Local-energy lower bounds in the ¹Pᵉ sector of charges −1, −1, +3/2 with masses 1, 1, 3

Particles 1, 2 and 3 have charges −1, −1, +3/2 and masses 1, 1, 3, and move in continuous space. The first two are identical, with spin ½. With ħ = 1,
H = p₁²/2 + p₂²/2 + p₃²/6 − 1.5/r₁ − 1.5/r₂ + 1/r₁₂,
where r₁ and r₂ are measured from particle 3 and p₃ = −p₁ − p₂.
The ¹Pᵉ sector has L = 1, even parity and symmetry in the positions of 1 and 2. It has no s orbitals, so its continuum starts at E∞ = −0.2109375, the 2p energy of the pair (1, 3), whose reduced mass is 0.75. Bound the bottom E₁ of its spectrum from below without knowing any higher level, with gaps relative to the binding energy B = E∞ − E₁.

Bounds and the final range are rounded outwards (lower ends down, upper ends up). Gaps come from the printed numbers.

Barta's inequality. Every function of the sector with L_z = 1 is A times a function of r₁, r₂, r₁₂, with wⱼ = xⱼ + iyⱼ and A = w₁z₂ − z₁w₂. Exchange symmetry forces a node on r₁ = r₂. Take φ = N exp(−S) with N = A(r₂² − r₁²), which needn't be normalizable. Writing ψ = φf gives ⟨H⟩ = ∫ |φ|² Σᵢ|∇ᵢf|²/(2mᵢ) + ⟨Hφ/φ⟩, so E₁ is at least the infimum of the local energy Hφ/φ = V + Σᵢ(ΔᵢS − |∇ᵢS|² + 2∇ᵢS·∇ᵢN/N)/(2mᵢ), as the kinetic energy annihilates N. The poles of the potential V cancel if S's slope in each distance is exactly that pair's reduced mass times its attraction, divided by 1 plus the order of N's zero where that pair meets, here 0.75 × 1.5/2 and −0.5 × 1/3. That gives S₀ ≈ 0.5625r₁ + 0.5625r₂ − (1/6)r₁₂ and, with θᵢ the angle at particle i,
Hφ/φ ≈ −0.4497 + 0.0938 cos θ₁ + 0.0938 cos θ₂ − 0.1055 cos θ₃ + (1.5 + 0.375 cos θ₃)/(r₁ + r₂),
whose last term is positive and vanishes far out. The rest is least on a straight line, since a stationary triangle would need all three cosines' coefficients to share a strict sign. With particle 1, 2 or 3 in the middle it is −0.5552, −0.5552 or −0.1566, so E₁ ≥ −0.556. Dropping the repulsion and p₃² gives −0.40625, which is better. From above, 142 Hylleraas terms give E₁ ≤ −0.2290871, which sets the scale B ≈ 0.01815.

Cubic corrections. Take S = S₀ + P/(ℓ² + r₁² + r₂²) with ℓ = 10, where the cubic P leaves those slopes unchanged wherever two particles meet. Hφ/φ is concave in P, so the best P solves a convex problem. Its terms were dropped one at a time, always the one least missed on a sample of triangles. The table admits them in the reverse order, and gives the best bound so far:
term added | E₁ ≥ | gap/B
(r₁ + r₂)(r₁r₂ − r₁₂²) | −0.431 | 11
(r₁³ + r₂³) | −0.3041 | 4.1
r₁₂³ | −0.3022 | 4.0
[r₁r₂(r₁ + r₂ − r₁₂) + r₁₂(r₁² + r₂²)/2] | −0.2857 | 3.1
(r₁² + r₂²) | −0.277 | 2.6
r₁₂² | −0.277 | 2.6
With all the terms, ℓ = 5 gives −0.2856, ℓ = 30 gives −0.2884 and ℓ = 60 gives −0.3179.

Certificates. Clearing denominators turns Hφ/φ − E into a polynomial of degree 12, and its Bernstein coefficients are checked to be nonnegative on boxes of size and shape that cover all triangles, however large. With P's coefficients rounded, which can cost a little,
P = −0.14(r₁ + r₂)(r₁r₂ − r₁₂²) proves E₁ ≥ −0.433;
P = −0.21(r₁³ + r₂³) − 0.1(r₁ + r₂)(r₁r₂ − r₁₂²) proves E₁ ≥ −0.3067;
P = 1.5(r₁² + r₂²) − 0.34(r₁³ + r₂³) − 0.081r₁₂³ − 0.18(r₁ + r₂)(r₁r₂ − r₁₂²) + 0.11[r₁r₂(r₁ + r₂ − r₁₂) + r₁₂(r₁² + r₂²)/2] proves E₁ ≥ −0.2784. On a few triangles, the local energy of S₀ compares as follows with that for the last P, whose three parts use the unrounded slopes:
r₁, r₂, r₁₂ | Hφ/φ for S₀ | S's three slopes | V | terms linear in S | quadratic term | Hφ/φ
3, 6, 3 | −0.347 | 0.534, 0.437, −0.111 | −0.417 | 0.565 | −0.419 | −0.271
3, 6, 6 | −0.193 | 0.553, 0.460, −0.0895 | −0.5833 | 0.6935 | −0.3255 | −0.2153
3, 6, 9 | −0.032 | 0.592, 0.504, −0.0979 | −0.6389 | 0.7365 | −0.2060 | −0.1084
3, 15, 18 | −0.094 | 0.607, 0.273, −0.0295 | −0.54444 | 0.58082 | −0.21514 | −0.17876
9, 12, 15 | −0.247 | 0.435, 0.314, 0.0155 | −0.2250 | 0.1667 | −0.2002 | −0.2585
18, 24, 30 | −0.283 | 0.397, 0.238, 0.0702 | −0.1125 | 0.0670 | −0.1778 | −0.2233

What holds the cubic bound down at ℓ = 10. The dual optimum (uncertified) is a distribution over the triangles where Hφ/φ is least, here with r₁ ≤ r₂. Each row merges nearby triangles and shows the heaviest:
weight | r₁, r₂, r₁₂
41% | 9.5, 9.6, 16.8
27% | infinitely large, as ≈ 0 : 1.00 : 1.00 (flat)
18% | 2.13, 8.30, 6.17 (flat)
14% | infinitely large, as 0.21 : 0.82 : 1.00
< 1% | all others

Higher degrees. Take S = S₀ + P/(ℓ² + r₁² + r₂²)ⁿ, with P of degree 2n + 1 and ℓ from a coarse scan:
n | coefficients | ℓ | E₁ ≥ | gap/B | seconds
1 | 6 | 10 | −0.277 | 2.6 | 0.4
2 | 23 | 20 | −0.2327 | 0.20 | 2
3 | 55 | 20 | −0.2294 | 0.017 | 10
4 | 106 | 10 | −0.229182 | 0.0052 | 50
So −0.229182 ≤ E₁ ≤ −0.2290871. The binding energy lies between 0.0181496 and 0.0182445.